Rotating before bounding: the Majorana–Hubbard model on a tree of eight sites

The γᵢ are Hermitian, with γᵢγⱼ + γⱼγᵢ = 2δᵢⱼ, and act on 16 states, of both fermion parities. A string is a Hermitian product such as iγ₁γ₂, and squares to 1. Enclose the lowest eigenvalue E₀ of
  (a) H = −iγ₁γ₂ − iγ₂γ₃ − iγ₂γ₄ − iγ₄γ₅ − iγ₄γ₆ − iγ₅γ₇ − iγ₆γ₈ − γ₄γ₅γ₆γ₇
  (b) H = iγ₁γ₂ + iγ₂γ₃ + iγ₂γ₄ − iγ₄γ₅ − iγ₄γ₆ + 2iγ₅γ₇ + 2iγ₆γ₈ + γ₂γ₄γ₆γ₈ + γ₄γ₅γ₆γ₈

Bounds, including intermediate ones, are rounded outwards (lower ones down, upper ones up). Percentages come from the rounded numbers as printed.

(a) A sum Σ aP of mutually anticommuting strings squares to Σ a², so it is at least −√(Σ a²). Splitting the terms into such groups,
  −iγ₁γ₂ − iγ₂γ₃ ≥ −√(1 + 1) = −√2
  −iγ₂γ₄ − iγ₄γ₅ − iγ₄γ₆ ≥ −√(1 + 1 + 1) = −√3
  −γ₄γ₅γ₆γ₇ − iγ₆γ₈ ≥ −√(1 + 1) = −√2
  −iγ₅γ₇ ≥ −1
and E₀ ≥ −1 − 2√2 − √3 ≥ −5.5605.

A unitary U = exp(iθG/2) keeps the spectrum but changes this bound, so G and θ can be chosen to improve it. A string P that anticommutes with G becomes U†PU = cP + i·sPG, where c = cos θ and s = sin θ. G = iγ₄γ₈ with c = 0.6, s = −0.8 sends
  −iγ₂γ₄ → −(3i/5)γ₂γ₄ − (4i/5)γ₂γ₈, −iγ₄γ₅ → −(3i/5)γ₄γ₅ + (4i/5)γ₅γ₈, −iγ₄γ₆ → −(3i/5)γ₄γ₆ + (4i/5)γ₆γ₈, −iγ₆γ₈ → −(3i/5)γ₆γ₈ − (4i/5)γ₄γ₆, −γ₄γ₅γ₆γ₇ → −0.6γ₄γ₅γ₆γ₇ + 0.8γ₅γ₆γ₇γ₈
and gives H′ = −iγ₁γ₂ − iγ₂γ₃ − (3i/5)γ₂γ₄ − (4i/5)γ₂γ₈ − (3i/5)γ₄γ₅ + (4i/5)γ₅γ₈ − (7i/5)γ₄γ₆ + (i/5)γ₆γ₈ − iγ₅γ₇ − 0.6γ₄γ₅γ₆γ₇ + 0.8γ₅γ₆γ₇γ₈.

Grouping again,
  −iγ₁γ₂ − iγ₂γ₃ − (3i/5)γ₂γ₄ − (4i/5)γ₂γ₈ ≥ −1.733
  −(3i/5)γ₄γ₅ − (7i/5)γ₄γ₆ + 0.8γ₅γ₆γ₇γ₈ ≥ −1.721
  −iγ₅γ₇ + (4i/5)γ₅γ₈ ≥ −1.281
  −0.6γ₄γ₅γ₆γ₇ + (i/5)γ₆γ₈ ≥ −0.633
so E₀ ≥ −5.368.

For an upper bound, use the original H and start from the uniform mixture with iγ₂γ₃ = iγ₄γ₆ = iγ₅γ₇ = 1. Apply U in turn for
  G = iγ₁γ₃, c₁ = 21/29, s₁ = 20/29
  G = iγ₄γ₇, c₂ = 15/17, s₂ = 8/17
  G = γ₄γ₅γ₇γ₈, c₃ = 15/17, s₃ = 8/17
  G = γ₂γ₅γ₆γ₇, c₄ = 40/41, s₄ = 9/41
Only products of the fixed strings have nonzero means in the starting state, so ⟨iγ₁γ₂⟩ = s₁c₄ = 800/1189, ⟨iγ₂γ₃⟩ = c₁c₄ = 840/1189, ⟨iγ₂γ₄⟩ = c₃s₄ = 135/697, ⟨iγ₄γ₅⟩ = s₂c₄ = 320/697, ⟨iγ₄γ₆⟩ = c₂c₃c₄ = 9000/11849, ⟨iγ₅γ₇⟩ = c₂ = 15/17, ⟨iγ₆γ₈⟩ = s₃c₄ = 320/697, ⟨γ₄γ₅γ₆γ₇⟩ = c₃c₄ = 600/697. This gives ⟨H⟩ = −800/1189 − 840/1189 − 135/697 − 320/697 − 9000/11849 − 15/17 − 320/697 − 600/697 ≤ −4.9939.

Hence −5.368 ≤ E₀ ≤ −4.9939, a gap of 7.5% of the trial energy's depth below the spectrum's mean (at 0). Numerically (uncertified) E₀ ≈ −5.0666, so the lower bound has 81% of the slack.

(b) Grouping the terms,
  iγ₁γ₂ + iγ₂γ₃ + iγ₂γ₄ ≥ −√(1 + 1 + 1) = −√3
  −iγ₄γ₅ + 2iγ₅γ₇ ≥ −√(1 + 4) = −√5
  −iγ₄γ₆ + 2iγ₆γ₈ ≥ −√(1 + 4) = −√5
  γ₂γ₄γ₆γ₈ + γ₄γ₅γ₆γ₈ ≥ −√(1 + 1) = −√2
and E₀ ≥ −√2 − √3 − 2√5 ≥ −7.6185.

G = iγ₂γ₅ with c = 0.6, s = −0.8 sends
  iγ₁γ₂ → (3i/5)γ₁γ₂ + (4i/5)γ₁γ₅, iγ₂γ₃ → (3i/5)γ₂γ₃ − (4i/5)γ₃γ₅, iγ₂γ₄ → (3i/5)γ₂γ₄ − (4i/5)γ₄γ₅, −iγ₄γ₅ → −(3i/5)γ₄γ₅ − (4i/5)γ₂γ₄, 2iγ₅γ₇ → (6i/5)γ₅γ₇ − (8i/5)γ₂γ₇, γ₂γ₄γ₆γ₈ → 0.6γ₂γ₄γ₆γ₈ − 0.8γ₄γ₅γ₆γ₈, γ₄γ₅γ₆γ₈ → 0.6γ₄γ₅γ₆γ₈ + 0.8γ₂γ₄γ₆γ₈
and gives H′ = (3i/5)γ₁γ₂ + (4i/5)γ₁γ₅ + (3i/5)γ₂γ₃ − (4i/5)γ₃γ₅ − (i/5)γ₂γ₄ − (7i/5)γ₄γ₅ − iγ₄γ₆ + (6i/5)γ₅γ₇ − (8i/5)γ₂γ₇ + 2iγ₆γ₈ + 1.4γ₂γ₄γ₆γ₈ − 0.2γ₄γ₅γ₆γ₈.

Grouping again,
  (3i/5)γ₁γ₂ + (3i/5)γ₂γ₃ − (8i/5)γ₂γ₇ + 1.4γ₂γ₄γ₆γ₈ ≥ −2.29
  −(i/5)γ₂γ₄ − 0.2γ₄γ₅γ₆γ₈ ≥ −0.283
  (4i/5)γ₁γ₅ − (4i/5)γ₃γ₅ − (7i/5)γ₄γ₅ + (6i/5)γ₅γ₇ ≥ −2.164
  −iγ₄γ₆ + 2iγ₆γ₈ ≥ −2.237
so E₀ ≥ −6.974.

For an upper bound, use the original H and start from the uniform mixture with iγ₁γ₂ = iγ₅γ₇ = iγ₆γ₈ = −1. Apply U in turn for
  G = iγ₁γ₄, c₁ = 3/5, s₁ = −4/5
  G = iγ₁γ₃, c₂ = 21/29, s₂ = −20/29
  G = iγ₄γ₈, c₃ = 12/13, s₃ = −5/13
Then ⟨iγ₁γ₂⟩ = −c₁c₂ = −63/145, ⟨iγ₂γ₃⟩ = c₁s₂ = −12/29, ⟨iγ₂γ₄⟩ = s₁c₃ = −48/65, ⟨iγ₄γ₅⟩ = ⟨γ₄γ₅γ₆γ₈⟩ = 0, ⟨iγ₄γ₆⟩ = −s₃ = 5/13, ⟨iγ₅γ₇⟩ = −1, ⟨iγ₆γ₈⟩ = −c₃ = −12/13, ⟨γ₂γ₄γ₆γ₈⟩ = s₁ = −4/5. This gives ⟨H⟩ = −63/145 − 12/29 − 48/65 − 5/13 + 2·(−1) + 2·(−12/13) − 4/5 ≤ −6.6175.

Hence −6.974 ≤ E₀ ≤ −6.6175, a gap of 5.4% of the trial energy's depth below the spectrum's mean (at 0). Numerically E₀ ≈ −6.6419, so the lower bound has 93% of the slack.